Three different atoms in a one-dimensional trap

Atoms A, B and C of masses 4, 1 and 1 move on a continuous line, each in a harmonic trap with ħ = ω = 1. Pairs repel by gδ(x − x′), with g(AB) = 1, g(AC) = 3 and g(BC) = 1. E is the second level of odd parity of the internal motion, without the centre of mass's ½.

Bounds are rounded outwards (lower ones down, upper ones up). Gaps come from the printed numbers.

In mass-scaled coordinates this is a plane oscillator, where a pair of reduced mass μ makes a δ line of strength γ = g√μ: 1√(4/5) = 0.89443 for AB, 3√(4/5) = 2.6833 for AC and 1√(1/2) = 0.70711 for BC. Each ordering fills a wedge of angle φ, with cos²φ = (4/5) × (4/5)/4² = 1/25 (78.463°) for BAC, cos²φ = (4/5) × (1/2)/1² = 2/5 (50.768°) for ABC and cos²φ = (4/5) × (1/2)/1² = 2/5 (50.768°) for ACB. Free levels are 2, 2, 4, 4, 4, 4, 6, 6, …, and hard cores on all three pairs give 1 + 180°/50.768° in ABC, so 2 ≤ E ≤ 4.546.

In the free states with (1, 0) and (0, 1) quanta along and across AB, √π V = 0.89443 × [[1, 0], [0, 0]] + 2.6833 × [[1/25, 0.1960], [0.1960, 24/25]] + 0.70711 × [[2/5, −0.4899], [−0.4899, 3/5]] ≈ [[1.285, 0.180], [0.180, 3.000]], with eigenvalues 1.266 and 3.019, so first order estimates 2 + 3.019/√π = 3.703.

Weinstein weakens each line by letting it act on only n Hermite modes. With G their free resolvent, each negative eigenvalue of 1/γ + G(ε) is a level lifted above ε. Take ε = 2.88 and the mode x exp(−x²/2), which leaves 1.38 for the motion across. On one line G = Γ(−0.44)/2Γ(0.06) = −0.1118. Between lines whose directions differ by θ, √π G = Σⱼ C(2j, j) 4⁻ʲ cos²ʲ⁻¹θ (cos²θ − 2j sin²θ)/(2j + 2 − ε):
AB and AC, θ = 78.463°: √(1/25) × [−1/0.88 − (47/50)/1.12 − (57/1000)/3.12 − 0.00286/5.12 − 0.000134/7.12 + …], so the whole series gives G = −0.2251
AB and BC, θ = 50.768°: √(2/5) × [−1/0.88 − (2/5)/1.12 − (3/10)/3.12 − (4/25)/5.12 − (77/1000)/7.12 + …], so G = −0.5844
AC and BC, θ = 180° − 50.768°: −√(2/5) × [−1/0.88 − (2/5)/1.12 − (3/10)/3.12 − (4/25)/5.12 − (77/1000)/7.12 + …], so G = 0.5844.
On AB, AC and BC, 1/γ + G = [[1.1180 − 0.1118, −0.2251, −0.5844], [−0.2251, 0.3727 − 0.1118, 0.5844], [−0.5844, 0.5844, 1.4142 − 0.1118]], with eigenvalues −0.0026, 0.602 and 1.97. Of two free levels under 2.88, one can stay, so E ≥ 2.88. At 2.93, [[1.054, −0.223, −0.569], [−0.223, 0.309, 0.569], [−0.569, 0.569, 1.351]] lifts zero of two, too few.

Rayleigh–Ritz with polynomials in each wedge's polar coordinates gives upper bounds. Gaps are relative to the shift from 2, about 0.901.
n | trial functions | lower | upper | gap | time
1 | 6 | 2.88 | 3.11 | 26% | 0.12 s
2 | 18 | 2.8990 | 2.9026 | 0.40% | 0.13 s
4 | 60 | 2.90044 | 2.90064 | 0.022% | 0.14 s
8 | 126 | 2.900601 | 2.900629 | 0.0031% | 0.21 s
16 | 270 | 2.9006239 | 2.9006282 | 0.00048% | 0.45 s
32 | 432 | 2.90062743 | 2.90062815 | 8.0×10⁻⁵% | 1.1 s
So 2.90062743 ≤ E ≤ 2.90062815. Eight modes give 2.898 without AB (whose trial ⟨V⟩ is 0.003), 2.591 without AC (whose trial ⟨V⟩ is 0.258) and 2.714 without BC (whose trial ⟨V⟩ is 0.231).

The same methods enclose the other low levels of this symmetry.
level | free | bounds (lower at n = 8) | all cores hard
lowest | 2 | [2.542342, 2.542348] | 1 + 180°/78.463° ≈ 3.294 in BAC
third | 4 | [4.162356, 4.162358] | 1 + 180°/50.768° ≈ 4.546 in ACB
fourth | 4 | [4.485467, 4.485484] | 3 + 180°/78.463° ≈ 5.294 in BAC
fifth | 4 | [4.780891, 4.780927] | 1 + 360°/78.463° ≈ 5.588 in BAC
sixth | 4 | [4.845096, 4.845153] | 3 + 180°/50.768° ≈ 6.546 in ABC

Scaling all couplings:
g(AB), g(AC), g(BC) | lower at n = 16 | upper
0.1, 0.3, 0.1 | 2.1567408 | 2.1567410
0.5, 1.5, 0.5 | 2.5883015 | 2.5883028
2, 6, 2 | 3.2715184 | 3.2715277
10, 30, 10 | 4.1397438 | 4.1397508